Delsarte–Yudin bounds for 81 pure states on ℂP³ with the frame potential (1 − r²)⁷

N = 81 pure states of a system with 4 levels act as classical particles. Unit vectors x and y have the distance r = √(1 − |⟨x,y⟩|²). The energy E sums (1 − r²)⁷ over all 3240 pairs, and E₀ is its minimum.

Bounds are rounded outwards (lower ones down, upper ones up). Gaps come from the printed bounds, and shares of the gap are rounded so that they add up.

With t = |⟨x,y⟩|², a pair has f(t) = t⁷. The zonal polynomials of ℂP³ are P₁ = (4t − 1)/3, P₂ = (15t² − 10t + 1)/6, P₃ = (56t³ − 63t² + 18t − 1)/10, P₄ = (210t⁴ − 336t³ + 168t² − 28t + 1)/15, … By the addition theorem, each structure factor S_k = 1 + (2/81) Σ_pairs P_k(t) is a sum of squares. For h = Σ c_k P_k,
E = 3280.5 c₀ − 40.5 h(1) + Σ_pairs (f − h) + 40.5 Σ_(k≥1) c_k S_k,
so E₀ ≥ 3280.5 c₀ − 40.5 h(1) if h ≤ f and c₁, c₂, … ≥ 0.

Where should h touch f? The uniform moments are ⟨t^j⟩ = 1/4, 1/10, 1/20, 1/35, … If S₁ to S_m vanished, a particle's 80 partners would have Σ t^j = 81⟨t^j⟩ − 1 = 77/4, 71/10, 61/20, 46/35, … up to j = m. Rule m, the Gauss or Radau quadrature for these sums, puts w partners at each root t of a polynomial. As f's derivatives are nonnegative, its Hermite interpolant there is an h ≤ f. Each has c_k ≥ 0, and proves E₀ ≥ 40.5 Σ w f. The last column is the rule's own 1 + Σ w P_(m+1)(t), which no real configuration can make negative. All entries are calculated from the unrounded t and w.
m | polynomial | t (w) | f(t) | lower bound | S_(m+1)
1 | 320t − 77 | 0.241 (80) | 4.671×10⁻⁵ | 0.15 | −6.2
2 | t(385t − 142) | 0 (27.81), 0.369 (52.19) | 0, 0.0009285 | 1.96 | −2.4
3 | 975t² − 530t + 41 | 0.093 (46.99), 0.450 (33.01) | 6.205×10⁻⁸, 0.003747 | 5.00 | 0.63
At m = 4 the rule needs w = −308 at t = 0. Rule 3 has S₅ = 2.7, S₆ = −0.039, S₇ = 0.88, S₈ = 1.4, S₉ = 0.86.

For an explicit h of degree 3, round the nodes to 0.1, 0.1, 0.45, 0.45 (doubled where h is tangent). Calculated unrounded and shown to 6 decimals (or to one digit where that would give 0), f's divided differences are
order 0: 1×10⁻⁷, 1×10⁻⁷, 0.003737, 0.003737
order 1: 0.000007, 0.010676, 0.058126
order 2: 0.030483, 0.135573
order 3: 0.300256
h = 1×10⁻⁷ + 0.000007(t − 0.1) + 0.030483(t − 0.1)² + 0.300256(t − 0.1)²(t − 0.45)
= −0.001047 + 0.023936t − 0.164684t² + 0.300256t³
= 0.003482 + 0.032121 P₁ + 0.069242 P₂ + 0.053617 P₃.
Here f − h = (t − 0.1)²(t − 0.45)² f⁽⁴⁾(ξ)/24 ≥ 0, h(1) = 0.158462 and E₀ ≥ 5.0.

Rule 3 violates S₆ ≥ 0. Linear programs go further, with h ≤ f proved in interval arithmetic.
degree | k > 3 held at S_k ≈ 0 | nearest shells t (w) with w ≥ 0.01, uncertified | lower bound | next S_k ≤ −0.002 (k ≤ 16) | seconds
6 | 6 | 0 (0.43), 0.095 (46.67), 0.451 (32.91) | 5.02 | – | 0.07

The best of 1000 numerical descents has, numerically, 81 inequivalent sites, with t from 0.0003 to 0.551. Its verified energy gives 5.02 ≤ E₀ ≤ 6.09. Relative to the upper bound, the gap is 98% at degree 1, 68% at 2, 18% at 3 and 18% at 6.

Of the remaining gap of 1.07, Σ (f − h) supplies 68.5% (all shares are uncertified, and from unrounded values). Here the trial's pairs are assigned to the relaxed optimum's nearest shell in t:
r | partners, relaxed | partners, trial | share of gap
0.741 | 32.9 | 31.51 | 50.2%
0.951 | 46.7 | 40.59 | 17.0%
1.000 | 0.43 | 7.9 | 1.3%
The S_k supply 31.5%. Forbidding P_k at degree 6 adds the last column to the relative gap. A 0 means zero within the solvers' tolerance.
k | c_k | relaxed S_k | trial S_k | share of gap | loss
1 | 0.0302 | 0 | 0.0016 | 0.2% | 83%
2 | 0.0655 | 0 | 0.0067 | 1.7% | 77%
3 | 0.0466 | 0 | 0.034 | 5.9% | 47%
4 | 0 | 0.64 | 0.99 | 0% | 0
5 | 0 | 2.6 | 1.9 | 0% | 0
6 | 0.0100 | 0 | 0.62 | 23.7% | 0.26%